Relaxation of a shock in a biased exclusion process with up to 4 particles a site

A particle hops from a site with a to a neighbour with b at rate u(a)v(b) times 3/4 to the right and 1/4 to the left, where u(1…4) = 1, 1, 1, 3 and v(0…3) = 3, 2, 2, 1. Detailed balance makes minus the generator similar to a symmetric H = Σhᵢ on the infinite chain. Bound Δ, the infimum of its positive spectrum over finite changes to the empty chain, the full chain and the kink that is empty on the left and full on the right.

All bounds are rounded outwards (lower ones down, upper ones up). The percentage width comes from the printed bounds.

By occupations, minus the generator has these nonzero blocks on one bond:
01 10 (and 1 more with this spectrum): [[3,−3], [−9,9]]/4, eigenvalues 0, 3
02 11 20: [[3,−3,0], [−6,8,−2], [0,−9,9]]/4, characteristic polynomial x(16x² − 80x + 87), eigenvalues 0, (10 − √13)/4, (10 + √13)/4
03 12 21 30: [[3,−3,0,0], [−6,8,−2,0], [0,−6,8,−2], [0,0,−9,9]]/4, characteristic polynomial x(16x³ − 112x² + 235x − 138), eigenvalues 0, 0.983, 2.48, 3.54
04 13 22 31 40: [[9,−9,0,0,0], [−3,5,−2,0,0], [0,−6,8,−2,0], [0,0,−6,7,−1], [0,0,0,−27,27]]/4, characteristic polynomial x(64x⁴ − 896x³ + 4064x² − 7120x + 3897), eigenvalues 0, 1.01, 2.51, 3.41, 7.08
14 23 32 41: [[6,−6,0,0], [−3,5,−2,0], [0,−6,7,−1], [0,0,−18,18]]/4, characteristic polynomial x(16x³ − 144x² + 383x − 300), eigenvalues 0, 1.43, 2.68, 4.89
24 33 42: [[6,−6,0], [−3,4,−1], [0,−18,18]]/4, characteristic polynomial x(2x² − 14x + 21), eigenvalues 0, (7 − √7)/2, (7 + √7)/2
The largest eigenvalue of any block is at most 71/10. The slowest blocks on two bonds are
002 011 020 101 110 200: [[3,−3,0,0,0,0], [−6,11,−2,−3,0,0], [0,−9,12,0,−3,0], [0,−9,0,12,−3,0], [0,0,−6,−9,17,−2], [0,0,0,0,−9,9]]/4, characteristic polynomial x(x − 3)(16x² − 80x + 69)(16x² − 128x + 195), eigenvalues 0, (10 − √31)/4, (16 − √61)/4, 3, (10 + √31)/4, …
3 particles: eigenvalues 0, 0.776, 1.52, 2.06, 2.36, …
4 particles: eigenvalues 0, 0.805, 1.41, 1.96, 2.38, …
5 particles: eigenvalues 0, 0.874, 1.54, 1.76, 2.15, …
6 particles: eigenvalues 0, 0.825, 1.50, 1.82, 2.24, …
7 particles: eigenvalues 0, 0.740, 1.44, 1.75, 2.39, …
8 particles: eigenvalues 0, 0.742, 1.69, 2.20, 2.87, …
9 particles: eigenvalues 0, 0.903, 2.30, 2.82, 3.18, …

Upper bounds. A lone particle or hole has the band w(1 − (√3/2)cos k), with w = 3, so Δ ≤ 0.4020. A kink's sector has exactly one zero mode, so by min–max the second level of any truncation is at least Δ. The configurations …00344…, …001244…, …004344…, …0010244…, …002144…, …0013344…, …0044344… give [[6,−3,−3,0,0,0,0], [−6,17,0,−3,−2,−6,0], [−9,0,21,0,0,−9,−3], [0,−9,0,21,0,0,0], [0,−6,0,0,17,0,0], [0,−3,−3,0,0,15,0], [0,0,−9,0,0,0,21]]/4, whose lowest level is about 0.533 and whose second is at most 2.77. A droplet, a few particles in the empty chain or holes in the full one, has no zero mode, so its first level counts. It is taken up to translation, at k = 0. Keeping more and more configurations:
sector of | configurations kept | Δ ≤ | seconds, including any abandoned larger truncations
…0044… | 5, 23, 226 | 2.92, 1.57, 0.716 | 0.7
…00144… | 7, 29, 272 | 2.56, 1.41, 0.745 | 0.8
…00244… | 8, 32, 290 | 2.36, 1.59, 0.737 | 0.7
…00344… | 7, 29, 272 | 2.77, 1.36, 0.677 | 0.9
…00200… | 3, 5, 9, 15, 31 | 1.16, 0.873, 0.773, 0.754, 0.751 | 0.05
…00300… | 6, 15, 45, 120, 496 | 1.51, 1.17, 1.04, 1.02, 1.02 | 1
…00400… | 7, 22, 95, 372 | 2.41, 1.63, 1.31, 1.25 | 0.9
…004100… | 12, 45, 238 | 2.68, 1.83, 1.50 | 0.9
…44244… | 3, 5, 9, 15, 31 | 1.51, 0.982, 0.821, 0.788, 0.780 | 0.04
…44144… | 6, 15, 45, 120, 496 | 2.58, 1.53, 1.19, 1.13, 1.12 | 1
…44044… | 7, 22, 95, 372 | 3.64, 2.49, 1.63, 1.44 | 0.9
…440344… | 12, 45, 238 | 3.68, 2.62, 1.91 | 1

Lower bounds. Let εₘ be the least nonzero level of m consecutive terms with open ends. Terms more than 1 apart commute, so their products are ≥ 0, and ‖h‖ ≤ 7.1. Squaring the block and adding its translates, as Knabe did, then gives Δ ≥ (mεₘ − 7.1)/(m − 1), which no length below makes positive. More flexibly, a semidefinite program makes Σᵢⱼhᵢhⱼ/(m − |i − j|) − γΣhᵢ/m + Y⊗1 − 1⊗Y ≥ 0 on the block, where Y acts on the excited states of m − 1 terms, within each class of strings that they connect. Over all translates Y cancels and only distant products are missing, so H² ≥ γH and Δ ≥ γ.
m | largest matrix | εₘ ≥ | particles in it | unknowns in Y | γ | seconds
2 | 19 | 0.7400 | 7 | 30 | 0.270 | 0.1
3 | 85 | 0.5626 | 11 | 813 | 0.317 | 1
4 | 381 | 0.4759 | 15 | – | not run | 0.6

What mattered at m = 3. Each version of that inequality is limited by a worst block state (uncertified), whose products at distance 0, 1, … add up to about the best γ, in units of its energy. With Y = 0 it has 40, 44, 16% of its energy on successive terms, whereas Y forces equal shares.
version | % of its energy in the leading parts of h, by particles n on the bond | products by distance | γ
Y = 0 | n = 7: 30, n = 5: 28, n = 6: 26, n = 4: 16 | 2.146, −2.328, 0.008 | none
no products beyond distance 1 | n = 7: 32, n = 6: 17, n = 4: 15, n = 5: 14, the rest: 22 | 2.250, −1.945 | 0.304
full | n = 7: 32, n = 4: 15, n = 6: 15, n = 5: 12, the rest: 26 | 2.263, −1.951, 0.006 | 0.317

So 0.317 ≤ Δ ≤ 0.4020, a width of 21% of the upper bound.